Ising model on the bcc lattice, with J₁, W₁, W₂ and h

The infinite bcc lattice consists of the integer points (x, y, z) with all three coordinates even or all odd, with metric R² = x² + y² + z². Each site has a spin σ = ±1, and H = Σ J σᵢσⱼ + Σ W σᵢσⱼσₖ − Σ h σᵢ, counting each pair once, with couplings labelled by symmetry class. W₁ acts on every image of the triangle (0,0,0), (2,0,0), (1,1,1) (12 per site). W₂ acts on every image of the triangle (0,0,0), (2,2,0), (1,1,1) (12 per site).

class | R² | example | pairs per site
1 | 3 | (0,0,0) to (1,1,1) | 4

Bound the ground-state energy per site, E₀, for (J₁, W₁, W₂, h) = (2, −1, 1, 1), (3, 1, −1, 8), (5, 2, 1, 20), (3, 1, 1, 55) and (8, 3, 2, 187).

With spatial averages M = ⟨σ⟩, C = ⟨σᵢσⱼ⟩ and T = ⟨σᵢσⱼσₖ⟩, the energy per site is E = 4J₁C₁ + 12W₁T₁ + 12W₂T₂ − hM. An inequality that holds in every state of a small cluster can be averaged over all the cluster's symmetry images. That makes it a linear constraint on these moments in any configuration, periodic or not. Below, a, b, c, … are the values on a cluster's sites, in order, and brackets give the classes of their pairs. Each step adds a constraint that the last optimum violates, and minimizes E again. The steps were picked from a wider search, with the final certificate known.

For (2, −1, 1, 1), E = −M + 8C₁ − 12T₁ + 12T₂. Term by term, E ≥ −33 at the moments (M, C₁, T₁, T₂) = (1, −1, 1, −1).
On the pair a (0,0,0), b (1,1,1) [in class 1], L₁ = ⟨(1−a)(1−b)⟩ = 1 − 2M + C₁ ≥ 0. It was −2 at the last optimum; now linear programming gives E ≥ −32 at (0, −1, 1, −1).
On the triangle a (0,0,0), b (2,2,0), c (1,1,1), add these lines, whose means follow the arrows:
  a + b → 2M
  ac + bc → 2C₁
  2abc → 2T₂
Over 2³ states the least sum is −2, so L₂ = 1 + M + C₁ + T₂ ≥ 0. It was −1; now E ≥ −27 at (1/3, −1/3, 1, −1).
On (0,0,0), (2,0,0), (1,1,1), add:
  −(a + b) → −2M
  ac + bc → 2C₁
  −2abc → −2T₁
Over 2³ states the least sum is −2, so L₃ = 1 − M + C₁ − T₁ ≥ 0. It was −2/3; now E ≥ −24 at (0, 0, 1, −1).
On a (1,1,−1), b (0,0,0), c (2,0,0), d (0,2,0), e (1,1,1), add:
  −2(a + c + d + e) → −8M
  2(ab + be) + ac + ad + ce + de → 8C₁
  4ae − 2(bc + bd) → 0, in a further class 2, with R² = 4
  −3(abc + abd + bce + bde) − 4abe → −16T₁
  4(acd + cde) → 8T₂
Over 2⁵ states the least sum is −8, so L₄ = 1 − M + C₁ − 2T₁ + T₂ ≥ 0. It was −2; now E ≥ −15 at (−1, 1, 1, −1).
On the sites of L₄, add:
  −2(c + d) → −4M
  −2(ac + ad + ce + de) → −8C₁
  4ae − 2(bc + bd) → 0, in class 2
  −(abc + abd + bce + bde) − 2(ace + ade) → −8T₁
  6(acd + cde) → 12T₂
Over 2⁵ states the least sum is −8, so L₅ = 2 − M − 2C₁ − 2T₁ + 3T₂ ≥ 0. It was −4; now E ≥ −59/5 at (−1, 1/5, 1, −1/5).
On the sites of L₁, L₆ = ⟨(1+a)(1+b)⟩ = 1 + 2M + C₁ ≥ 0. It was −4/5; now E ≥ −23/2 at (−1/2, 0, 1/2, −1/2).
The certificate is E + 23/2 = (17/4)L₂ + (41/8)L₄ + (7/8)L₅ + (3/8)L₆, in which no term is negative. From above, a search of periodic cells suggests σ = +1 only where x + y + z ≡ 0 mod 4 (4-site cell, D0₃ order). Per cell 8 of 16 pairs are antiparallel, which matches the optimum, so E₀ = −23/2.
Relative to the ordering energy (a uniformly random configuration’s energy minus this one’s), 23/2, the gap went 187%, 178%, 135%, 109%, 30%, 2.6%, 0, and dropping one constraint reopens it to 25% (L₂), 59% (L₄), 30% (L₅) or 2.6% (L₆). As M = −1/2 − (1/4)L₂ − (1/8)L₄ + (1/8)L₅ + (5/8)L₆, any configuration within ε of E₀ has −1/2 − (1/17)ε ≤ M ≤ −1/2 + (5/3)ε.

For (3, 1, −1, 8), E = −8M + 12C₁ + 12T₁ − 12T₂. With L₁ to L₆, E ≥ −36 at (0, −1, −1, 1).
On the sites of L₂, add:
  −(a + b) → −2M
  ac + bc → 2C₁
  −2abc → −2T₂
Over 2³ states the least sum is −2, so L₇ = 1 − M + C₁ − T₂ ≥ 0. It was −1; now E ≥ −76/3 at (−1/3, −1/3, −1, 1).
On the sites of L₃, add:
  a + b → 2M
  ac + bc → 2C₁
  2abc → 2T₁
Over 2³ states the least sum is −2, so L₈ = 1 + M + C₁ + T₁ ≥ 0. It was −2/3; now E ≥ −24 at (0, 0, −1, 1).
On the tetrahedron a (0,0,0), b (2,0,0), c (1,−1,1), d (1,1,1), add:
  ac + ad + bc + bd → 4C₁
  2(abc + abd + acd + bcd) → 8T₁
Over 2⁴ states the least sum is −4, so L₉ = 1 + C₁ + 2T₁ ≥ 0. It was −1; now E ≥ −20 at (1, 1, −1, 1).
On the sites of L₃, add:
  −(a + b) → −2M
  −(ac + bc) → −2C₁
  2abc → 2T₁
Over 2³ states the least sum is −2, so L₁₀ = 1 − M − C₁ + T₁ ≥ 0. It was −2; now E ≥ −92/5 at (1/5, 1/5, −3/5, 1).
On the sites of L₄, add:
  −2(c + d) → −4M
  2(ac + ad + ce + de) → 8C₁
  4ae − 2(bc + bd) → 0, in class 2
  abc + abd + bce + bde − 2(ace + ade) → 0
  −6(acd + cde) → −12T₂
Over 2⁵ states the least sum is −8, so L₁₁ = 2 − M + 2C₁ − 3T₂ ≥ 0. It was −4/5; now E ≥ −16 at (1/2, 0, −1/2, 1/2).
The certificate is E + 16 = L₁ + 5L₉ + 2L₁₀ + 4L₁₁. Take σ = −1 only where x + y + z ≡ 0 mod 4 (4-site cell, D0₃ order). Per cell 8 of 16 pairs are antiparallel, which matches the optimum, so E₀ = −16.
Relative to the ordering energy, 16, the gap went 125%, 58%, 50%, 25%, 15%, 0, and dropping one constraint reopens it to 42% (L₉), 25% (L₁₀) or 15% (L₁₁). Dropping just L₁ costs nothing. For general couplings the multipliers are (8J₁ − 12W₁ + 28W₂ + 3h)/8 on L₁, (8J₁ + 36W₁ + 12W₂ − h)/8 on L₉, (12W₁ + h − 8J₁ − 12W₂)/4 on L₁₀ and −4W₂ on L₁₁. Varying h alone, the proof holds for 16/3 ≤ h ≤ 48. Above 48 the structure is beaten by σ = +1 everywhere, with moments (1, 1, 1, 1).

For (5, 2, 1, 20), E = −20M + 20C₁ + 24T₁ + 12T₂. With L₁ to L₁₁, E ≥ −100/3 at (1/3, −1/3, −1/3, −1).
On the rhombus a (1,−1,−1), b (0,0,0), c (2,0,0), d (1,1,1), add:
  ab + ac + bd + cd → 4C₁
  2(abc + bcd) → 4T₁
  2(abd + acd) → 4T₂
Over 2⁴ states the least sum is −4, so L₁₂ = 1 + C₁ + T₁ + T₂ ≥ 0. It was −2/3; now E ≥ −28 at (1/2, 0, −1/2, −1/2).
On the sites of L₄, add:
  −(a + c + d + e) → −4M
  abc + abd + ace + ade + bce + bde → 6T₁
  acd + cde → 2T₂
Over 2⁵ states the least sum is −4, so L₁₃ = 2 − 2M + 3T₁ + T₂ ≥ 0. It was −1; now E ≥ −76/3 at (1/3, −1/3, −1/3, −1/3).
On the octahedron a (1,1,−1), b (0,0,0), c (2,0,0), d (0,2,0), e (2,2,0), f (1,1,1), add:
  −(b + c + d + e) − 4(a + f) → −12M
  ab + ac + ad + ae + bf + cf + df + ef → 8C₁
  3(abf + acf + adf + aef) + 2(abc + abd + ace + ade + bcf + bdf + cef + def) → 28T₁
  2(abe + acd + bef + cdf) → 8T₂
Over 2⁶ states the least sum is −16, so L₁₄ = 4 − 3M + 2C₁ + 7T₁ + 2T₂ ≥ 0. It was −2/3; now E ≥ −24 at (1/4, −1/2, −1/4, −1/4).
The certificate is E + 24 = 7L₁ + L₉ + 8L₁₂ + 2L₁₄. Take σ = −1 only at (0,0,0), (2,0,0), (0,2,0), with periods (2,2,2), (2,−2,2), (−2,2,2) (8-site cell). Per cell 24 of 32 pairs are antiparallel, which matches the optimum, so E₀ = −24.
Relative to the ordering energy, 24, the gap went 39%, 17%, 5.6%, 0, and dropping one constraint reopens it to 17% (L₁), 1.9% (L₉), 11% (L₁₂) or 5.6% (L₁₄). The simpler choice of σ = −1 only where z ≡ 0 mod 3 (3-site cell, C11b order) has moments (1/3, −1/3, −1/9, −5/9), so the certificate's nonzero terms are L₉ = 4/9 and L₁₄ = 4/9, and it lies 4/9 + 2·(4/9) = 4/3 above the lower bound.

For (3, 1, 1, 55), E = −55M + 12C₁ + 12T₁ + 12T₂. With L₁ to L₁₄, E ≥ −299/8 at (5/8, 1/4, −1/8, −3/8).
On the centred tetrahedron a (0,0,0), b (2,2,0), c (1,1,1), d (2,0,2), e (0,2,2), add:
  −(a + b + d + e) − 4c → −8M
  −(ac + bc + cd + ce) → −4C₁
  2(abc + acd + ace + bcd + bce + cde) → 12T₂
Over 2⁵ states the least sum is −8, so L₁₅ = 2 − 2M − C₁ + 3T₂ ≥ 0. It was −5/8; now E ≥ −177/5 at (3/5, 1/5, −1/5, −1/5).
On the sites of L₁₄, add:
  −3(b + c + d + e) − 4(a + f) → −20M
  −(ab + ac + ad + ae + bf + cf + df + ef) → −8C₁
  2(abc + abd + ace + ade + bcf + bdf + cef + def) + abf + acf + adf + aef → 20T₁
  2(abe + acd + bef + cdf) → 8T₂
Over 2⁶ states the least sum is −16, so L₁₆ = 4 − 5M − 2C₁ + 5T₁ + 2T₂ ≥ 0. It was −4/5; now E ≥ −1575/47 at (21/47, −5/47, −11/47, −19/47).
On a (−1,−1,−1), b (1,1,−1), c (0,0,0), d (2,0,0), e (0,2,0), f (1,−1,1), g (−1,1,1), k (1,1,1), l (0,0,2), m (2,2,2), add:
  −2(a + m) − 3(b + d + e + f + g + l) − 9(c + k) → −40M
  −2(ac + km) − 4ck → −8C₁
  2(bck + cdk + cek + cfk + cgk + ckl) + bcd + bce + bdk + bek + cdf + ceg + cfl + cgl + dfk + egk + fkl + gkl → 24T₁
  4(abc + acf + acg + dkm + ekm + klm) + 3(bcf + bcg + cfg + dek + dkl + ekl) + bde + bdf + beg + dfl + egl + fgl → 48T₂
Over 2¹⁰ states the least sum is −40, so L₁₇ = 5 − 5M − C₁ + 3T₁ + 6T₂ ≥ 0. It was −12/47; now E ≥ −67/2 at (1/2, 0, −1/6, −1/3).
The certificate is E + 67/2 = (153/8)L₁ + (7/3)L₁₅ + (19/8)L₁₆ + (1/24)L₁₇. Take σ = −1 only where 3x − z ≡ 0 mod 8 (4-site cell). Per cell 8 of 16 pairs are antiparallel, which matches the optimum, so E₀ = −67/2.
Relative to the ordering energy, 67/2, the gap went 12%, 5.7%, 0.032%, 0, and dropping one constraint reopens it to 48% (L₁), 2.4% (L₁₅), 5.7% (L₁₆) or 0.032% (L₁₇). The simpler choice of σ = −1 only where z ≡ 0 mod 3 (3-site cell, C11b order) has moments (1/3, −1/3, −1/9, −5/9), so the certificate's nonzero term is L₁₆ = 4/3, and it lies (19/8)·(4/3) = 19/6 above the lower bound.

For (8, 3, 2, 187), E = −187M + 32C₁ + 36T₁ + 24T₂. With L₁ to L₁₇, E ≥ −1511/13 at (9/13, 5/13, 1/13, −1/13).
On the sites of L₂, add:
  −(a + b) → −2M
  −(ac + bc) → −2C₁
  2abc → 2T₂
Over 2³ states the least sum is −2, so L₁₈ = 1 − M − C₁ + T₂ ≥ 0. It was −2/13; now E ≥ −114 at (2/3, 1/3, 0, 0).
On a (0,0,0), b (2,0,0), c (0,2,0), d (2,2,0), e (1,−1,1), f (−1,1,1), g (1,1,1), k (3,1,1), l (1,3,1), m (0,0,2), o (2,0,2), p (0,2,2), r (2,2,2), add:
  −6(e + f + k + l) − 8(a + b + c + d + g + m + o + p + r) → −96M
  −8(ag + bg + cg + dg + gm + go + gp + gr) → −64C₁
  4(abg + acg + agm + bdg + bgo + cdg + cgp + dgr + gmo + gmp + gor + gpr) + aeg + afg + beg + bgk + cfg + cgl + dgk + dgl + egm + ego + fgm + fgp + gko + gkr + glp + glr → 64T₁
  3(ago + agp + bgm + bgr + cgm + cgr + dgo + dgp) + 2(aef + bek + cfl + dkl + efm + eko + flp + klr) + aeo + afp + bem + bkr + cfm + clr + dko + dlp → 48T₂
Over 2¹³ states the least sum is −80, so L₁₉ = 5 − 6M − 4C₁ + 4T₁ + 3T₂ ≥ 0. It was −1/3; now E ≥ −1225/11 at (7/11, 3/11, −1/11, 1/11).
The certificate is E + 1225/11 = (1487/22)L₁ + (81/22)L₁₀ + (3/22)L₁₆ + (87/11)L₁₉. Take σ = −1 only where x − 4y + z ≡ 0 mod 12 (6-site cell). Per cell 8 of 24 pairs are antiparallel, and the moments are (2/3, 1/3, 0, 1/9), so −1225/11 ≤ E₀ ≤ −334/3. The gap, (3/22)·(2/9) = 1/33, comes from L₁₆ = 2/9. The search did not close it.
Relative to the ordering energy, 334/3, the gap went 4.4%, 2.4%, 0.027%, and dropping one constraint widens it to 50% (L₁), 1.5% (L₁₀), 0.091% (L₁₆) or 2.4% (L₁₉). The simpler choice of σ = −1 only where 3x − z ≡ 0 mod 8 (4-site cell) has moments (1/2, 0, −1/6, −1/3), so the certificate's nonzero terms are L₁₀ = 1/3 and L₁₉ = 1/3, and it lies (81/22)·(1/3) + (87/11)·(1/3) = 85/22 above the lower bound.

The searches whose results were kept took 4 s.